A Lovász matrix for eight Majorana fermions with seven couplings

The γᵢ are Hermitian, with γᵢγⱼ + γⱼγᵢ = 2δᵢⱼ, and act on 16 states, of both fermion parities. A string is a Hermitian product such as iγ₁γ₂, and squares to 1. Enclose the lowest eigenvalue E₀ of
  (a) H = iγ₄γ₈ − iγ₅γ₈ + 2γ₁γ₂γ₆γ₇ + 2γ₁γ₃γ₅γ₈ + 2γ₁γ₃γ₆γ₈ + γ₁γ₅γ₆γ₇ + γ₂γ₄γ₆γ₇
  (b) H = −iγ₄γ₈ + iγ₅γ₈ + γ₁γ₂γ₆γ₇ + γ₁γ₃γ₅γ₈ + γ₁γ₃γ₆γ₈ + γ₁γ₅γ₆γ₇ + γ₂γ₄γ₆γ₇

Bounds are rounded outwards (lower ones down, upper ones up). Percentages come from the rounded numbers as printed.

(a) These terms anticommute:
  iγ₄γ₈ with iγ₅γ₈, γ₁γ₃γ₅γ₈, γ₁γ₃γ₆γ₈, γ₂γ₄γ₆γ₇
  iγ₅γ₈ with γ₁γ₃γ₆γ₈, γ₁γ₅γ₆γ₇
  γ₁γ₂γ₆γ₇ with γ₁γ₃γ₅γ₈, γ₁γ₅γ₆γ₇, γ₂γ₄γ₆γ₇
  γ₁γ₃γ₅γ₈ with γ₁γ₃γ₆γ₈
  γ₁γ₃γ₆γ₈ with γ₂γ₄γ₆γ₇
On any set of mutually anticommuting strings P, Σ⟨P⟩² ≤ 1, because the operator Σ⟨P⟩P has the mean Σ⟨P⟩² and squares to that same number. These inequalities can be added with weights. The weighted sets
  3 × {γ₁γ₂γ₆γ₇, γ₂γ₄γ₆γ₇}
  2 × {γ₁γ₂γ₆γ₇, γ₁γ₅γ₆γ₇}
  1 × {iγ₅γ₈, γ₁γ₅γ₆γ₇}
  1 × {γ₁γ₂γ₆γ₇, γ₁γ₃γ₅γ₈}
  2 × {iγ₄γ₈, iγ₅γ₈, γ₁γ₃γ₆γ₈}
  5 × {iγ₄γ₈, γ₁γ₃γ₅γ₈, γ₁γ₃γ₆γ₈}
add up to 7⟨iγ₄γ₈⟩² + 3⟨iγ₅γ₈⟩² + 6⟨γ₁γ₂γ₆γ₇⟩² + 6⟨γ₁γ₃γ₅γ₈⟩² + 7⟨γ₁γ₃γ₆γ₈⟩² + 3⟨γ₁γ₅γ₆γ₇⟩² + 3⟨γ₂γ₄γ₆γ₇⟩² ≤ 14. By Cauchy–Schwarz, with each squared coupling divided by its coefficient in that sum,
  ⟨H⟩² ≤ 14·(1/7 + 1/3 + 4/6 + 4/6 + 4/7 + 1/3 + 1/3) = 128/3,
so E₀ ≥ −8√6/3 ≥ −6.5320.

The strings iγ₄γ₈, iγ₅γ₈, γ₁γ₅γ₆γ₇, γ₁γ₂γ₆γ₇, γ₁γ₃γ₅γ₈ form an odd cycle in which only neighbours anticommute, so such sets need not be optimal. Write H = Σ hₖPₖ, in the order of H's terms. For a real symmetric N ⪰ 0, the operator Σ NₖₗPₖPₗ is a sum of squares, and the entries of anticommuting pairs drop out of it. With Nₖₗ = −4hₖhₗ for commuting pairs, take N =
  [4, −2, −8, 1, 7, −4, 0]
  [−2, 11, 8, 8, −4, −6, 4]
  [−8, 8, 19, 1, −16, 6, 1]
  [1, 8, 1, 19, 2, −8, −8]
  [7, −4, −16, 2, 16, −8, 1]
  [−4, −6, 6, −8, −8, 12, −4]
  [0, 4, 1, −8, 1, −4, 14]
It is positive semidefinite, since
  xᵀNx = (1/4)(4x₁ − 2x₂ − 8x₃ + x₄ + 7x₅ − 4x₆)² + (1/3)(4x₂ + 3x₃ + 3x₄ − 2x₅ − 2x₆ + x₇)² + (1/60)(−16x₂ − 15x₄ − 7x₅ + 20x₆ − 10x₇)² + (1/40)(4x₂ + 5x₄ + 3x₅)² + (1/88)(x₄ + 11x₅ + 4x₇)² + (1/1375)(125x₄ − 127x₇)² + (11/125)x₇².
All cross terms cancel in 4H² + Σ NₖₗPₖPₗ = 4·16 + 95. So H² ≤ 159/4 and E₀ ≥ −√159/2 ≥ −6.3048.

For an upper bound, start from the uniform mixture with iγ₁γ₃ = iγ₅γ₈ = 1, γ₂γ₄γ₆γ₇ = −1. With c = cos θ and s = sin θ, U = exp(iθG/2) has U†PU = cP + i·sPG if P anticommutes with G. Apply U in turn for
  G = iγ₁γ₄, c₁ = 4/5, s₁ = 3/5
  G = γ₁γ₃γ₅γ₆, c₂ = 15/17, s₂ = −8/17
  G = iγ₄γ₅, c₃ = 24/25, s₃ = 7/25
  G = γ₁γ₆γ₇γ₈, c₄ = 24/25, s₄ = −7/25
Only products of the fixed strings have nonzero means in the starting state, so ⟨iγ₄γ₈⟩ = −c₂s₃c₄ = −504/2125, ⟨iγ₅γ₈⟩ = c₂c₃c₄ = 1728/2125, ⟨γ₁γ₂γ₆γ₇⟩ = −s₁c₄ = −72/125, ⟨γ₁γ₃γ₅γ₈⟩ = ⟨γ₂γ₄γ₆γ₇⟩ = −c₁c₂c₃ = −288/425, ⟨γ₁γ₃γ₆γ₈⟩ = s₂c₄ = −192/425, ⟨γ₁γ₅γ₆γ₇⟩ = c₂c₃s₄ = −504/2125. This gives ⟨H⟩ = −504/2125 − 1728/2125 + 2·(−72/125) + 2·(−288/425) + 2·(−192/425) − 504/2125 − 288/425 = −5.376.

Hence −6.3048 ≤ E₀ ≤ −5.376, a gap of 17% of the trial energy's depth below the spectrum's mean (at 0). Numerically (uncertified) E₀ ≈ −5.8061, so the lower bound has 54% of the slack.

(b) The weighted sets
  3 × {γ₁γ₂γ₆γ₇, γ₂γ₄γ₆γ₇}
  1 × {γ₁γ₂γ₆γ₇, γ₁γ₅γ₆γ₇}
  3 × {iγ₅γ₈, γ₁γ₅γ₆γ₇}
  1 × {iγ₄γ₈, iγ₅γ₈, γ₁γ₃γ₆γ₈}
  4 × {iγ₄γ₈, γ₁γ₃γ₅γ₈, γ₁γ₃γ₆γ₈}
  1 × {iγ₄γ₈, γ₁γ₃γ₆γ₈, γ₂γ₄γ₆γ₇}
add up to 6⟨iγ₄γ₈⟩² + 4⟨iγ₅γ₈⟩² + 4⟨γ₁γ₂γ₆γ₇⟩² + 4⟨γ₁γ₃γ₅γ₈⟩² + 6⟨γ₁γ₃γ₆γ₈⟩² + 4⟨γ₁γ₅γ₆γ₇⟩² + 4⟨γ₂γ₄γ₆γ₇⟩² ≤ 13. By Cauchy–Schwarz,
  ⟨H⟩² ≤ 13·(1/6 + 1/4 + 1/4 + 1/4 + 1/6 + 1/4 + 1/4) = 247/12,
so E₀ ≥ −4.5369.

With Nₖₗ = −4hₖhₗ for commuting pairs, take N =
  [4, −1, 4, −1, −4, 4, −1]
  [−1, 8, −4, −4, 1, 4, −4]
  [4, −4, 6, 0, −4, 2, 1]
  [−1, −4, 0, 10, 1, −4, −4]
  [−4, 1, −4, 1, 4, −4, 1]
  [4, 4, 2, −4, −4, 8, −4]
  [−1, −4, 1, −4, 1, −4, 9]
It is positive semidefinite, since
  xᵀNx = (1/6)(4x₁ − 4x₂ + 6x₃ − 4x₅ + 2x₆ + x₇)² + (1/12)(4x₁ + 5x₂ − 3x₄ − 4x₅ + 8x₆ − 5x₇)² + (1/2)(2x₂ − 2x₄ + 2x₆ − x₇)² + (1/20)(5x₂ − 3x₄ − x₇)² + (2/85)(17x₄ − 16x₇)² + (3/17)x₇².
All cross terms cancel in 4H² + Σ NₖₗPₖPₗ = 4·7 + 49. So H² ≤ 77/4 and E₀ ≥ −√77/2 ≥ −4.3875.

For an upper bound, start from the uniform mixture with iγ₁γ₃ = γ₂γ₄γ₆γ₇ = iγ₅γ₈ = −1. Apply U in turn for
  G = γ₁γ₆γ₇γ₈, c₁ = 21/29, s₁ = 20/29
  G = iγ₁γ₄, c₂ = 12/13, s₂ = 5/13
  G = iγ₅γ₆, c₃ = 24/25, s₃ = 7/25
  G = γ₂γ₆γ₇γ₈, c₄ = 24/25, s₄ = 7/25
Then ⟨iγ₄γ₈⟩ = c₂c₃s₄ = 2016/8125, ⟨iγ₅γ₈⟩ = −c₁c₃c₄ = −12096/18125, ⟨γ₁γ₂γ₆γ₇⟩ = −s₂c₃c₄ = −576/1625, ⟨γ₁γ₃γ₅γ₈⟩ = ⟨γ₂γ₄γ₆γ₇⟩ = −c₂c₃c₄ = −6912/8125, ⟨γ₁γ₃γ₆γ₈⟩ = −c₂s₃ = −84/325, ⟨γ₁γ₅γ₆γ₇⟩ = −s₁c₂ = −240/377. This gives ⟨H⟩ = −2016/8125 − 12096/18125 − 576/1625 − 6912/8125 − 84/325 − 240/377 − 6912/8125 ≤ −3.8664.

Hence −4.3875 ≤ E₀ ≤ −3.8664, a gap of 13% of the trial energy's depth below the spectrum's mean (at 0). Numerically E₀ ≈ −4.0263, so the lower bound has 69% of the slack.